Relaxation rate of a kinetically constrained three-state chain

In equilibrium the sites of an infinite chain independently hold 0, 1 or 2, with probabilities 1/3, 1/3 and 1/3. Site i is redrawn at rate 1 in the surroundings 0·1, 0·2, 1·0, 1·1, 1·2, 2·1 (the dot is site i), and is frozen otherwise. Bound the generator's gap Δ.

All bounds are rounded outwards (lower ones down, upper ones up). The percentage width comes from the printed bounds.

Minus the generator is H = Σhᵢ, where hᵢ = g(1 − average over site i), and the rate g depends on the context, which is written with a dot for that site. A site with 1 on its right is always mobile, so that string can spread to free any site, and only constants are invariant.

On 2 free sites (in parentheses) between fixed ones, the slowest blocks of H are
0(01,02,10,11,12,21,22)0 (and 1 more with this spectrum): [[2,0,0,−1,0,−1,0], [0,2,0,0,−1,0,−1], [0,0,2,−1,−1,0,0], [−1,0,−1,4,−1,−1,0], [0,−1,−1,−1,4,0,−1], [−1,0,0,−1,0,2,0], [0,−1,0,0,−1,0,2]]/3, characteristic polynomial x(x − 1)²(3x² − 6x + 1)(9x² − 18x + 7), eigenvalues 0, (3 − √6)/3, (3 − √2)/3, 1 (×2), (3 + √2)/3, …
1(00,01,02,10,11,12,20,21,22)0 (and 1 more with this spectrum): [[2,0,0,−1,0,0,−1,0,0], [0,2,0,0,−1,0,0,−1,0], [0,0,2,0,0,−1,0,0,−1], [−1,0,0,4,−1,−1,−1,0,0], [0,−1,0,−1,4,−1,0,−1,0], [0,0,−1,−1,−1,4,0,0,−1], [−1,0,0,−1,0,0,2,0,0], [0,−1,0,0,−1,0,0,2,0], [0,0,−1,0,0,−1,0,0,2]]/3, characteristic polynomial x(x − 1)⁴(3x² − 6x + 1)², eigenvalues 0, (3 − √6)/3 (×2), 1 (×4), (3 + √6)/3 (×2)
2(01,10,11,12,21)0: [[2,0,−1,0,−1], [0,2,−1,−1,0], [−1,−1,4,−1,−1], [0,−1,−1,2,0], [−1,0,−1,0,2]]/3, eigenvalues 0, 1/3, 1 (×2), 5/3

Upper bounds. A test function Σₓe^(ikx)uₓ gives Δ ≤ f/S, its Dirichlet form over its variance, per site. Below, [w] is 1 where the string w occurs and 0 elsewhere. For u = [000] at k = 0, f sums probability × rate × |change|² over one direction of each move that contributes: 00(1→0)1 1/81 × 1/3 × 1; 00(1→0)2 1/81 × 1/3 × 1; 00(2→0)1 1/81 × 1/3 × 1; 00(2→0)2 1/81 × 1/3 × 1; 1(1→0)00 1/81 × 1/3 × 1; 1(2→0)00 1/81 × 1/3 × 1. S is the Fourier sum of the covariances at all distances. The best few distinct bounds from each length of string, with k the best multiple of π/2 or π/3 for each u:
u | mean | covariance at distance 0, 1, … | k | S | f | Δ ≤
[0] | 1/3 | 2/9 | 0 | 2/9 | 4/27 | 2/3
[00] | 1/9 | 8/81, 2/81 | 0 | 4/27 | 2/27 | 1/2
[20] | 1/9 | 8/81, −1/81 | π | 10/81 | 4/81 | 2/5
[000] | 1/27 | 26/729, 8/729, 2/729 | 0 | 46/729 | 2/81 | 9/23
[020] | 1/27 | 26/729, −1/729, 2/729 | π | 32/729 | 2/81 | 9/16
Optimizing u on 1, 2, 3, 4, 5 sites (2, 6, 18, 54, 162 parameters, 0.1 s) gives Δ ≤ 2/3, 0.321, 0.186, 0.154, 0.136 at k = 0, π, π, π, π.

Lower bounds. Let εₘ be the least nonzero level of m consecutive terms with the worst fixed boundary. Terms more than 1 apart commute, so their products are ≥ 0, and ‖h‖ ≤ 1. Squaring the block and adding its translates, as Knabe did, then gives Δ ≥ (mεₘ − 1)/(m − 1), which no length below makes positive. More flexibly, a semidefinite program makes Σᵢⱼhᵢhⱼ/(m − |i − j|) − γΣhᵢ/m + Y⊗1 − 1⊗Y ≥ 0 on the block, where Y acts on the excited states of m − 1 terms, within each class of strings that they connect. Over all translates Y cancels and only distant products are missing, so H² ≥ γH and Δ ≥ γ.
m | largest matrix | εₘ ≥ | that boundary | unknowns in Y | γ | seconds
2 | 9 | 0.1835 | 0…0 | 18 | fails (≈ −0.50) | 0.02
3 | 27 | 0.0744 | 1…0 | 260 | fails (≈ −0.026) | 0.08
4 | 81 | 0.0511 | 1…0 | 2868 | 0.0166 | 5
5 | 243 | 0.0404 | 1…0 | – | not run | 0.3

What mattered at m = 4. Each version of that inequality is limited by a worst block state (uncertified), whose products at distance 0, 1, … add up to about the best γ, in units of its energy. With Y = 0 it has 13, 37, 37, 13% of its energy on successive terms (averaged over degenerate states), whereas Y forces equal shares.
version | % of its energy in the leading contexts | products by distance | γ
Y = 0 | 1·0: 40, 2·1: 40, 1·1: 8, 0·1: 4, the rest: 8 | 1.000, −1.353, 0.147, 0.004 | none
no products beyond distance 1 | 1·0: 37, 2·1: 37, 1·1: 11, 0·2: 8, the rest: 7 | 1.000, −1.198 | none
full | 1·0: 40, 2·1: 40, 1·1: 6, 0·1: 5, the rest: 9 | 1.0000, −1.0837, 0.0979, 0.0024 | 0.0166

So 0.0166 ≤ Δ ≤ 0.136, a width of 88% of the upper bound.